Uncertainty principles compared for a quadratic potential with a 1/r⁴ core in five dimensions

(a) A particle in five dimensions has H = −∇² + V with V = r²/2 + 2/r⁴ (ħ²/2m = 1). E₀ is its lowest energy. Find which inequalities for the kinetic energy T bound E₀, and how well.
(b) As in (a), with V = r² + 2/r⁴.
(c) As in (a), with V = 9r² + 2/r⁴.

Bounds are rounded outwards (lower ones down, upper ones up). Gaps and percentages come from the rounded numbers as printed.

(a) The ground state has no node, so work among radial states. Here ∇²ψ = ψ″ + 4ψ′/r, with weight r⁴.

The radial field r^q has divergence (q + 4)r^(q − 1), so Cauchy–Schwarz gives 4T⟨r^(2q)⟩ ≥ (q + 4)²⟨r^(q − 1)⟩². The power means ⟨r^k⟩^(1/k) grow with k.

Hardy, q = −1. T ≥ (9/4)⟨1/r²⟩, so H ≥ U = r²/2 + 9/(4r²) + 2/r⁴, and
  r⁴(U − 155/64) = r⁶/2 − 155r⁴/64 + 9r²/4 + 2 = (r² − 8/3)²(r²/2 + 47/192) + 7/27 ≥ 0
gives E₀ ≥ 155/64 > 2.42.

Coulomb, q = 0. With s = 1/⟨1/r⟩, T ≥ 4/s², while ⟨r²⟩ ≥ s² and ⟨1/r⁴⟩ ≥ 1/s⁴. So ⟨H⟩ ≥ F = s²/2 + 4/s² + 2/s⁴, and
  s⁴(F − 121/40) = s⁶/2 − 121s⁴/40 + 4s² + 2 = (s² − 16/5)²(s²/2 + 7/40) + 26/125 ≥ 0
gives E₀ ≥ 121/40 > 3.02.

Heisenberg, q = 1. With s = √⟨r²⟩, T ≥ 25/(4s²), while ⟨r²⟩ = s² and ⟨1/r⁴⟩ ≥ 1/s⁴. So ⟨H⟩ ≥ F = s²/2 + 25/(4s²) + 2/s⁴, and
  s⁴(F − 11/3) = s⁶/2 − 11s⁴/3 + 25s²/4 + 2 = (s² − 19/5)²(s²/2 + 2/15) + 13s²/300 + 28/375 ≥ 0
gives E₀ ≥ 11/3 > 3.66.

Upper bound. The mean energy of any trial state is at least E₀. Take ψ = φ = r^(7/6) e^(−5r²/12), so that ψ′/φ = 7/(6r) − 5r/6. Averaging over the normalized φ², ⟨rⁿ⁺²⟩/⟨rⁿ⟩ = (3n + 22)/5, so ⟨1/r⁴⟩ = 5/32, ⟨1/r²⟩ = 5/16 and ⟨r²⟩ = 22/5. Then
  kinetic = ⟨25r²/36 − 35/18 + 49/(36r²)⟩ = 55/18 − 35/18 + 245/576 = 295/192
  potential = ⟨r²/2 + 2/r⁴⟩ = 11/5 + 5/16 = 201/80
and E₀ ≤ 295/192 + 201/80 = 3887/960 < 4.05.

So 3.66 ≤ E₀ ≤ 4.05, a gap of 15% of the zero-point energy (2.53). Numerically (uncertified) E₀ ≈ 4.034. On the same scale the lower bounds 2.42, 3.02 and 3.66 miss it by 64%, 40% and 15%, and the upper by 0.63%.

(b) Hardy, q = −1. T ≥ (9/4)⟨1/r²⟩, so H ≥ U = r² + 9/(4r²) + 2/r⁴, and
  r⁴(U − 18/5) = r⁶ − 18r⁴/5 + 9r²/4 + 2 = r²(r² − 2)² + (2/5)(r² − 35/16)² + 11/128 ≥ 0
gives E₀ ≥ 18/5 = 3.6.

Coulomb, q = 0. With s = 1/⟨1/r⟩, T ≥ 4/s², while ⟨r²⟩ ≥ s² and ⟨1/r⁴⟩ ≥ 1/s⁴. So ⟨H⟩ ≥ F = s² + 4/s² + 2/s⁴, and
  s⁴(F − 22/5) = s⁶ − 22s⁴/5 + 4s² + 2 = s²(s² − 12/5)² + (2/5)(s² − 11/5)² + 8/125 ≥ 0
gives E₀ ≥ 22/5 = 4.4.

Heisenberg, q = 1. With s = √⟨r²⟩, T ≥ 25/(4s²), while ⟨r²⟩ = s² and ⟨1/r⁴⟩ ≥ 1/s⁴. So ⟨H⟩ ≥ F = s² + 25/(4s²) + 2/s⁴, and
  s⁴(F − 21/4) = s⁶ − 21s⁴/4 + 25s²/4 + 2 = (s² − 11/4)²(s² + 1/4) + s²/16 + 7/64 ≥ 0
gives E₀ ≥ 21/4 = 5.25.

Upper bound. Take ψ = φ = r⁴ e^(−15r/4), so that ψ′/φ = 4/r − 15/4. Averaging over the normalized φ², ⟨rⁿ⁺¹⟩/⟨rⁿ⟩ = 2(n + 13)/15, so ⟨1/r⁴⟩ = 375/1408, ⟨1/r²⟩ = 75/176, ⟨1/r⟩ = 5/8 and ⟨r²⟩ = 728/225. Then
  kinetic = ⟨225/16 − 30/r + 16/r²⟩ = 225/16 − 75/4 + 75/11 = 375/176
  potential = ⟨r² + 2/r⁴⟩ = 728/225 + 375/704 = 596887/158400
and E₀ ≤ 375/176 + 596887/158400 < 5.90.

So 5.25 ≤ E₀ ≤ 5.90, a gap of 19% of the zero-point energy (3.50). Numerically (uncertified) E₀ ≈ 5.881. On the same scale the lower bounds 3.60, 4.40 and 5.25 miss it by 65%, 42% and 18%, and the upper by 0.54%.

(c) Hardy, q = −1. T ≥ (9/4)⟨1/r²⟩, so H ≥ U = 9r² + 9/(4r²) + 2/r⁴, and
  r⁴(U − 13) = 9r⁶ − 13r⁴ + 9r²/4 + 2 = 9r²(r² − 5/6)² + 2(r² − 1)² ≥ 0
gives E₀ ≥ 13.

Coulomb, q = 0. With s = 1/⟨1/r⟩, T ≥ 4/s², while ⟨r²⟩ ≥ s² and ⟨1/r⁴⟩ ≥ 1/s⁴. So ⟨H⟩ ≥ F = 9s² + 4/s² + 2/s⁴, and
  s⁴(F − 119/8) = 9s⁶ − 119s⁴/8 + 4s² + 2 = 9s²(s² − 1)² + (25/8)(s² − 4/5)² ≥ 0
gives E₀ ≥ 119/8 = 14.875.

Heisenberg, q = 1. With s = √⟨r²⟩, T ≥ 25/(4s²), while ⟨r²⟩ = s² and ⟨1/r⁴⟩ ≥ 1/s⁴. So ⟨H⟩ ≥ F = 9s² + 25/(4s²) + 2/s⁴, and
  s⁴(F − 103/6) = 9s⁶ − 103s⁴/6 + 25s²/4 + 2 = 9s²(s² − 13/12)² + (7/3)(s² − 207/224)² + 53/7168 ≥ 0
gives E₀ ≥ 103/6 > 17.166.

Upper bound. Take ψ = φ = r^(23/4) e^(−15r/2), so that ψ′/φ = 23/(4r) − 15/2. Averaging over the normalized φ², ⟨rⁿ⁺¹⟩/⟨rⁿ⟩ = (2n + 33)/30, so ⟨1/r⁴⟩ = 1200/899, ⟨1/r²⟩ = 900/899, ⟨1/r⟩ = 30/31 and ⟨r²⟩ = 77/60. Then
  kinetic = ⟨225/4 − 345/(4r) + 529/(16r²)⟩ = 225/4 − 5175/62 + 119025/3596 = 10575/1798
  potential = ⟨9r² + 2/r⁴⟩ = 231/20 + 2400/899 = 255669/17980
and E₀ ≤ 10575/1798 + 255669/17980 < 20.102.

So 17.166 ≤ E₀ ≤ 20.102, a gap of 30% of the zero-point energy (9.76). Numerically (uncertified) E₀ ≈ 20.0630. On the same scale the lower bounds 13.000, 14.875 and 17.166 miss it by 72%, 53% and 30%, and the upper by 0.40%.